Free energy of the Ising antiferromagnet in a field on the Cairo pentagonal lattice

The infinite Cairo pentagonal lattice has sites A to F in each cell (x,y). The bonds are A–B, A–C, A–E(0,−1), B–C(1,0), B–D, B–F(0,−1), C–E, D–E, D–F, E–F(−1,0) and their translates, where a bare letter means cell 0. Each site has a spin + or −, and δᵢⱼ is 1 for equal spins and 0 otherwise, while uᵢ is 1 for + and 0 for −. The Boltzmann weight has a factor (1/2)^δᵢⱼ for each bond and 4^uᵢ for each site. Up to a shift of the energy's zero, that is H = −ΣJσᵢσⱼ − hΣσᵢ with βJ = −0.347 and βh = 0.693. Z sums these weights on a box of N sites with free boundaries. Bound p = lim (ln Z)/N, which is −βf per site.

Bounds are rounded outwards (lower ones down, upper ones up). Gaps and percentages come from the printed numbers.

Give the states +, − independent probabilities (8/11, 3/11) on A, C, D and F; (7/13, 6/13) on B and E. By Gibbs–Bogoliubov, p is at least any state's entropy plus its mean log weight, here 0.6207 + 0.8911 ln(1/2) + (95/143) ln 4, so p ≥ 0.9240.

Order the sites by y, then x, then letter, and write the weight as a product of one factor W per site, which depends on that site and on a few earlier ones, its shield. Summing over the last site turns its W into a number R(shield), and so on backwards, so each site multiplies Z by between min R and max R. Moving a positive factor from some sites in one W to their translates in another leaves p unchanged, and can make R more even. Each site is numbered 0, and its shield 1, 2, … is the first k of its list, but always includes those before the semicolon, with which it interacts.
A: E(0,−1); F(0,−1), B(−1,0), F(−1,0), E(1,−1), F(1,−1), E(2,−1), E(−1,0), F(2,−1)
B: A, F(0,−1); F(−1,0), E(1,−1), F(1,−1), B(−1,0), E(2,−1), F(2,−1), E(−1,0)
C: A, B(−1,0); F(−1,0), B, E(−1,0), F(1,−1), E(1,−1), F(−2,0), E(2,−1)
D: B; F(−1,0), C, F(1,−1), E(1,−1), E(−1,0), E(2,−1), F(2,−1), F(−2,0)
E: D, C, F(−1,0); E(−1,0), B, F(1,−1), E(1,−1), F(−2,0), E(−2,0)
F: D; E, B, F(1,−1), E(1,−1), F(−1,0), E(2,−1), E(−1,0), F(2,−1)

With nothing moved, only the sites that interact with site 0 matter.
A: W = (1/2)^δ₀₁ · 4^u₀, so R(+) = 2 + 1 = 3, R(−) = 4 + 1/2 = 9/2.
B: W = (1/2)^(δ₀₁ + δ₀₂) · 4^u₀, so R(++) = 2, R(+−) = R(−+) = 2 + 1/2 = 5/2, R(−−) = 4 + 1/4 = 17/4.
C: W = (1/2)^(δ₀₁ + δ₀₂) · 4^u₀, so R(++) = 2, R(+−) = R(−+) = 2 + 1/2 = 5/2, R(−−) = 4 + 1/4 = 17/4.
D: W = (1/2)^δ₀₁ · 4^u₀, so R(+) = 2 + 1 = 3, R(−) = 4 + 1/2 = 9/2.
E: W = (1/2)^(δ₀₁ + δ₀₂ + δ₀₃) · 4^u₀, so R(+−−) = R(−+−) = R(−−+) = 2 + 1/4 = 9/4, R(−−−) = 4 + 1/8 = 33/8, and otherwise R = 3/2.
F: W = (1/2)^δ₀₁ · 4^u₀, so R(+) = 2 + 1 = 3, R(−) = 4 + 1/2 = 9/2.
Hence 3 × 2 × 2 × 3 × 3/2 × 3 ≤ e^(6p) ≤ 9/2 × 17/4 × 17/4 × 9/2 × 33/8 × 9/2, and 0.847 ≤ p ≤ 1.471.

At k = 1, move factors from 1 of A to 0 of E; 1 of B to 0 of A; 2 of B to 0 of F; 1 of C to 0 of A; 2 of C to 0 of B; 1 of D to 0 of B; 2 of E to 0 of C; 1 of E to 0 of D; 3 of E to 0 of F and 1 of F to 0 of D.
A: W = (1/2)^δ₀₁ · 4^u₀ · (13/10)^u₁ · (4/5)^u₀ · (8/11)^u₀, so R(+) = 416/275 + 13/10 = 1547/550, R(−) = 128/55 + 1/2 = 311/110.
B: W = (1/2)^(δ₀₁ + δ₀₂) · 4^u₀ · (5/4)^(u₁ + u₂) · (8/11)^u₀ · (7/9)^u₀, so R(++) = 0.8838 + 1.5625 ≈ 2.446, R(+−) = R(−+) = 1.414 + 0.625 = 2.039, R(−−) = 2.263 + 0.250 = 2.513.
C: W = (1/2)^(δ₀₁ + δ₀₂) · 4^u₀ · (11/8)^(u₁ + u₂) · (3/4)^u₀, so R(++) = 363/256 + 121/64 = 847/256, R(+−) = R(−+) = 33/16 + 11/16 = 11/4, R(−−) = 3 + 1/4 = 13/4.
D: W = (1/2)^δ₀₁ · 4^u₀ · (9/7)^u₁ · (3/4)^(2u₀), so R(+) = 81/56 + 9/7 = 153/56, R(−) = 9/4 + 1/2 = 11/4.
E: W = (1/2)^(δ₀₁ + δ₀₂ + δ₀₃) · 4^u₀ · (10/13)^u₀ · (4/3)^(u₁ + u₂ + u₃), so R(+++) = 320/351 + 64/27 = 128/39, R(++−) = R(+−+) = R(−++) = 160/117 + 8/9 = 88/39, R(+−−) = R(−+−) = R(−−+) = 80/39 + 1/3 = 31/13, R(−−−) = 40/13 + 1/8 = 333/104.
F: W = (1/2)^δ₀₁ · 4^u₀ · (4/5)^u₀ · (3/4)^(u₀ − u₁), so R(+) = 8/5 + 4/3 = 44/15, R(−) = 12/5 + 1/2 = 29/10.
Hence, rounding outwards, 1547/550 × 2.039 × 11/4 × 153/56 × 88/39 × 29/10 ≤ e^(6p) ≤ 311/110 × 2.513 × 847/256 × 11/4 × 128/39 × 44/15, and 0.940 ≤ p ≤ 1.073.

Next, arbitrary moved factors are optimized for each side separately, the lower one by a local search. The upper bound is then the Markov entropy decomposition, which replaces the entropy per site by that of a site given its shield. Gaps are relative to Δ = p − 0.8087, the gain over uniformly random states, which is 0.191 at the midpoint of the best bounds.
k | shield states | p ≥ | p ≤ | gap/Δ | time
1 | 22 | 0.966 | 1.063 | 51% | 0.2 s
2 | 28 | 0.976 | 1.031 | 29% | 0.2 s
3 | 48 | 0.991 | 1.008 | 8.9% | 0.2 s
4 | 96 | 0.9967 | 1.0020 | 2.8% | 0.3 s
5 | 192 | 0.9980 | 1.0006 | 1.4% | 0.3 s
6 | 384 | 0.99922 | 0.99950 | 0.15% | 0.7 s
7 | 768 | 0.99928 | 0.99945 | 0.089% | 2 s
8 | 1,536 | 0.999311 | 0.999393 | 0.043% | 7 s
9 | 3,072 | 0.999351 | 0.999364 | 0.0068% | 40 s

The Bethe approximation, 1.0007, lies 0.70% of Δ above the best upper bound. At k = 6, the upper bound is 1.471 with nothing moved, 1.0625 with one-site factors, 1.00234 with pairs, 0.99953 with triples and 0.99950 with four-site factors, as with all factors.

The local distribution that attains the k = 9 upper bound has, uncertified, ⟨δᵢⱼ⟩ = 0.402 and ⟨uᵢ⟩ = 0.637, against 0.535 and 0.664 in the product state. With the weight 4^(uᵢ) changed to w^(uᵢ), the bounds on p are these.
w | product state ≥ | k = 6 ≥ | k = 6 ≤
5/3 | 0.386 | 0.47916 | 0.47972
5/2 | 0.624 | 0.71060 | 0.71103
3 | 0.737 | 0.81997 | 0.82034
4 | 0.924 | 0.99922 | 0.99950
5 | 1.074 | 1.14389 | 1.14409
6 | 1.201 | 1.26573 | 1.26589
10 | 1.574 | 1.624485 | 1.624544